The order of the low levels of He₃H⁵⁺ (60° rhombus, R = 1.25 bohr)

Two electrons move in the continuum around fixed nuclei: He(1), He(2), He(3) and H go round a rhombus of side R, whose angle at He(1) is 60°, where R = 1.25. In atomic units Ĥ = h₁ + h₂ + 1/r₁₂, with h = −∇²/2 − 2/r_He(1) − 2/r_He(2) − 2/r_He(3) − 1/r_H. Energies omit the nuclear repulsion, 3·2/1.25 + 2·4/1.25 + 4/2.165 ≈ 13.048. The point group is C2v, with He(1) at (0, 1.08, −0.09), He(2) at (0, 0, 0.54), He(3) at (0, −1.08, −0.09) and H at (0, 0, −0.71). Levels are numbered 1¹A₁, 2¹A₁, … in each sector. How much of their order can be proved?

Bounds are rounded outwards (lower ones down, upper ones up). Gaps come from the printed numbers.

The states of h below −2.06 are counted by the eigenvalues above 1 of its Birman–Schwinger kernel. Expanding that in 1540 Sturmians, with a bound on the rest, shows that eigenvalue number 13 is at most 0.947, so there are only 12: 6×a₁ + 3×b₂ + 2×b₁ + a₂. Gaussian orbitals |i⟩ approximate those, and 2×b₁ + 4×a₁ + 3×b₂ + a₂ more allow for correlation. Bounds on their residuals prove h ≥ Σ eᵢ|i⟩⟨i| − 2.06(1 − P), where P projects on all 22. These are the main ones used below, with their radius about the centre of charge, their mean inverse distance from each kind of centre (which shows where they sit) and their e:

orbital | √⟨r²⟩ | ⟨1/r_He(1)⟩ | ⟨1/r_He(2)⟩ | ⟨1/r_H⟩ | e
1a₁ | 0.890 | 1.00 | 1.69 | 1.01 | −6.373
1b₂ | 1.22 | 1.37 | 0.85 | 0.82 | −5.147
2a₁ | 1.17 | 0.96 | 1.51 | 0.97 | −4.479
3a₁ | 1.36 | 1.01 | 0.77 | 1.24 | −3.679
1b₁ | 1.4 | 0.69 | 0.85 | 0.77 | −3.483
4a₁ | 1.9 | 0.59 | 0.70 | 0.62 | −2.752

Without repulsion a configuration has its bare energy, the sum of its e. A state with an electron outside P is only known to lie above −6.373 − 2.06 = −8.433, a ceiling on every bound from these orbitals. Bazley's projection restores part of the repulsion: by Cauchy–Schwarz, 1/r₁₂ is at least the operator that is (Q r₁₂ Q)⁻¹ on a set Q of configurations and 0 elsewhere, so that replacement lowers every level. Here Q holds all 484 products, and the true Ĥ in the same space gives upper bounds (20 s). Each gap is relative to the level's distance below the one-electron ion at −6.372.

level | leading configuration (uncertified) | its bare energy | lower | upper | gap
1¹A₁ | (1a₁)² 96% | −6.373 − 6.373 = −12.746 | −11.730 | −11.678 | 0.98%
1³B₂ | 1a₁ 1b₂ 99% | −6.373 − 5.147 = −11.520 | −10.861 | −10.852 | 0.20%
1¹B₂ | 1a₁ 1b₂ 97% | −6.373 − 5.147 = −11.520 | −10.528 | −10.470 | 1.4%
1³A₁ | 1a₁ 2a₁ over 99% | −6.373 − 4.479 = −10.852 | −10.134 | −10.111 | 0.62%
2¹A₁ | 1a₁ 2a₁ 74% | −6.373 − 4.479 = −10.852 | −9.887 | −9.805 | 2.4%
3¹A₁ | (1b₂)² 45% | −5.147 − 5.147 = −10.294 | −9.485 | −9.431 | 1.8%
2³A₁ | 1a₁ 3a₁ 99% | −6.373 − 3.679 = −10.052 | −9.366 | −9.341 | 0.84%
1³B₁ | 1a₁ 1b₁ 99% | −6.373 − 3.483 = −9.856 | −9.184 | −9.166 | 0.64%
4¹A₁ | 1a₁ 3a₁ 62% | −6.373 − 3.679 = −10.052 | −9.130 | −9.024 | 4.0%
1¹B₁ | 1a₁ 1b₁ 97% | −6.373 − 3.483 = −9.856 | −9.069 | −9.024 | 1.7%
2³B₂ | 1b₂ 2a₁ 98% | −5.147 − 4.479 = −9.626 | −8.991 | −8.973 | 0.69%
2¹B₂ | 1b₂ 2a₁ 81% | −5.147 − 4.479 = −9.626 | −8.814 | −8.765 | 2.0%
3³A₁ | 1a₁ 4a₁ 98% | −6.373 − 2.752 = −9.125 | −8.582 | −8.563 | 0.87%
5¹A₁ | 1a₁ 4a₁ 95% | −6.373 − 2.752 = −9.125 | −8.531 | −8.489 | 2.0%

The same calculation puts every other level at −8.433 or above, so exactly 8·1 + 6·3 = 26 states lie lower, counting each level's spin and spatial degeneracy. The proved order is 1¹A₁ < 1³B₂ < 1¹B₂ < 1³A₁ < 2¹A₁ < 3¹A₁ < 2³A₁ < 1³B₁ < {4¹A₁, 1¹B₁} < 2³B₂ < 2¹B₂ < 3³A₁ < 5¹A₁, with overlapping enclosures in braces. Repulsion puts 1³B₁ below 4¹A₁, although 1a₁ 1b₁ starts 0.196 above 1a₁ 3a₁.

Separate Temple–Lehmann bounds with correlated Gaussians narrow 1¹A₁ to [−11.6837367, −11.6836816], 1³B₂ to [−10.8526037, −10.8525644], 1¹B₂ to [−10.4767555, −10.4766919], 2¹A₁ to [−9.8189, −9.8165], 3¹A₁ to [−9.4426, −9.4389] and 4¹A₁ to [−9.0530, −9.0460].

Where one configuration makes up at least half of both a triplet and a singlet of the same symmetry, the best of these enclosures test Hund's rule. The means are those of the pure configuration in each spin:

configuration | levels | ⟨r₁₂⟩ | ⟨1/r₁₂⟩ | singlet − triplet | lower level
1a₁ 1b₂ | 1³B₂, 1¹B₂ | 1.66, 1.14 | 0.686, 1.14 | [0.3758089, 0.3759118] | triplet
1a₁ 2a₁ | 1³A₁, 2¹A₁ | 1.50, 1.18 | 0.756, 1.22 | [0.2921, 0.3175] | triplet
1a₁ 3a₁ | 2³A₁, 4¹A₁ | 1.57, 1.46 | 0.726, 0.934 | [0.2880, 0.3200] | triplet
1a₁ 1b₁ | 1³B₁, 1¹B₁ | 1.63, 1.42 | 0.712, 0.900 | [0.097, 0.160] | triplet
1b₂ 2a₁ | 2³B₂, 2¹B₂ | 1.76, 1.36 | 0.665, 0.996 | [0.159, 0.226] | triplet
1a₁ 4a₁ | 3³A₁, 5¹A₁ | 2.00, 1.96 | 0.581, 0.680 | [0.032, 0.093] | triplet